Casimir inequalities for the spin-1 Heisenberg chain of edge-sharing pentagons

Each cell n ∈ ℤ has spins aₙ, bₙ and cₙ of length 1 (ħ = 1), and

H = Σₙ [aₙ·bₙ₊₁ + bₙ·cₙ + cₙ·aₙ₊₁ + aₙ·bₙ].

Bound the ground-state energy per cell, e, in exact rationals by adding angular momenta.

Bounds and percentage ranges are rounded outwards (lower ends down, upper ends up), but a fraction's decimal after ≈ is rounded to the nearest. The gap and percentages come from the printed bounds.

Averaged over n, let x = ⟨aₙ·bₙ₊₁⟩, y = ⟨bₙ·cₙ + cₙ·aₙ₊₁⟩/2 and z = ⟨aₙ·bₙ⟩, so that e = x + 2y + z. A block here is two groups of spins, with one coupling inside each and one between them. The pairs in a group of total length A add up to [A(A + 1) − Σs(s + 1)]/2, and groups of lengths A ≥ B have a scalar product in [−B(A + 1), AB]. A block's lowest level, averaged over its images under the lattice's symmetries, is a linear inequality on the means, and a linear program combines these.

Single bonds give x ≥ −2, y ≥ −2 and z ≥ −2, so e ≥ −2 − 4 − 2 = −8.

Blocks of three spins:
- a₁·(b₁ + b₂) ≥ −1×(2 + 1), so x + z ≥ −3 (the last optimum had −4).
- c₁·(b₁ + a₂) ≥ −1×(2 + 1), so y ≥ −3/2 (was −2).
Then e = (x + z) + 2y ≥ −3 − 3 = −6. An optimal point is x = −3/2, y = −3/2, z = −3/2.

Blocks of four spins:
- b₂·(a₁ + a₂ + c₂) ≥ −1×(3 + 1), so x + y + z ≥ −4 (was −9/2).
Then e = (x + y + z) + y ≥ −4 − 3/2 = −11/2 = −5.5. An optimal point is x = −1, y = −3/2, z = −3/2. Such blocks of five or six gain nothing in x, y and z alone.

Bring in the uncoupled p = ⟨aₙ·cₙ + cₙ·bₙ₊₁⟩/2, q = ⟨aₙ·aₙ₊₁ + bₙ·bₙ₊₁⟩/2 and r = ⟨aₙ·cₙ₊₁ + cₙ·bₙ₊₂⟩/2, which must cancel in the end:
- With a₁ + a₂ + c₂ of length 0, 1, 2 or 3, 3 b₂·(a₁ + a₂ + c₂) + a₁·a₂ + a₁·c₂ + a₂·c₂ is at least 0 − 3 = −3, −6 − 2 = −8, −9 + 0 = −9 or −12 + 3 = −9, so 3x + 3y + 3z + p + q + r ≥ −9.
- With c₁ + a₂ of length 0, 1 or 2, −a₁·(c₁ + a₂) + c₁·a₂ is at least 0 − 2 = −2, −1 − 1 = −2 or −2 + 1 = −1, so y − p − q ≥ −2.
- a₁·c₂ ≤ 1×1, so r ≤ 1.
Then e = (1/3)(3x + 3y + 3z + p + q + r) + (2/3)y + (1/3)(y − p − q) − (1/3)r ≥ −3 − 1 − 2/3 − 1/3 = −5. An optimal point is x = −1, y = −3/2, z = −1, p = 0, q = 1/2, r = 1.

All two-group blocks of up to six among nine consecutive spins (ordered a₁, b₁, c₁, a₂, …), with 16 unknowns, give e ≥ −4.9664 from 15 inequalities, a separate certificate that is not printed. The uncoupled p, q and r were picked with hindsight, by trying subsets of the means in this program's certificate.

From above, take products of blocks in which two groups at full length are coupled to their least total spin. The projection theorem gives the moments, and a bond between blocks has their product. Periods of 1, 2 and 3 cells were searched.
- Single spins, repeated every three cells: point a₁, b₁, a₂, c₂, b₃ up and c₁, b₂, a₃, c₃ down. Then x = (−2×1 + 1)/3 = −1/3, y = −1 and z = (1 − 2×1)/3 = −1/3, so e ≤ −8/3 ≈ −2.6667.
- Pairs, repeated every two cells: couple a₁ with b₁ to a singlet, so that ⟨a₁·b₁⟩ = −2; likewise c₁ with a₂; likewise b₂ with c₂. Then x = 0, y = (2×0 − 2×2)/4 = −1 and z = (−2 + 0)/2 = −1, so e ≤ −3.
- Up to five spins, repeated every three cells: couple a₁ + c₁ + c₂ (spin 3) with b₁ + b₂ (spin 2) to total spin 1, pointing up, so that, for example, ⟨a₁·b₁⟩ = −4/3, ⟨aᶻ₁⟩ = 2/3 and ⟨bᶻ₁⟩ = −1/2; couple a₂ + a₃ + c₃ (spin 3) with b₃ to total spin 2, pointing down, so that, for example, ⟨a₂·b₃⟩ = −4/3, ⟨aᶻ₂⟩ = −8/9 and ⟨bᶻ₃⟩ = 2/3. Then x = (−2×4/3 + 4/9)/3 = −20/27, y = (−3×4/3 − 3×16/27)/6 = −26/27 and z = (−2×4/3 + 4/9)/3 = −20/27, so e ≤ −92/27 ≈ −3.4074.

Numerically, locally translation-invariant density matrices on 7 spins certify e ≥ −4.703 (0.3 s for the best cluster tried), and a matrix-product state of bond dimension 32 certifies e ≤ −4.440 (2 s). The gap between the rational bounds −4.9664 (from all two-group blocks) and −92/27 is 1.56, about 35% of |e| ≈ 4.440. By the numerical bounds, the rational lower bound's own error is 16 to 34% of that gap.

The matrix-product state has x = −1.236, y = −1.319, z = −0.567, p = 0.153, q = 0.164 and r = 0.728 (uncertified). Its excess over −5, which includes its own error, is the sum of each inequality's slack times its multiplier:

inequality | slack | multiplier | product
3x + 3y + 3z + p + q + r ≥ −9 | 0.679 | 1/3 | 0.226
y ≥ −3/2 | 0.181 | 2/3 | 0.121
y − p − q ≥ −2 | 0.364 | 1/3 | 0.121
r ≤ 1 | 0.272 | 1/3 | 0.091

These products, from the rounded means, add up to 0.559.

With coupling J on the z bonds, e = x + 2y + Jz. Keep to coupled pairs. Other blocks then matter too:
- b₂·(a₁ + c₂) ≥ −1×(2 + 1), so x + y ≥ −3.
- b₁·(a₁ + c₁) ≥ −1×(2 + 1), so y + z ≥ −3.

J | optimal x, y, z | e ≥
0 to 1 | −3/2, −3/2, −1 | −9/2 − J
1 to 2 | −1, −3/2, −3/2 | −4 − (3/2)J
2 to 4 | −1, −1, −2 | −3 − 2J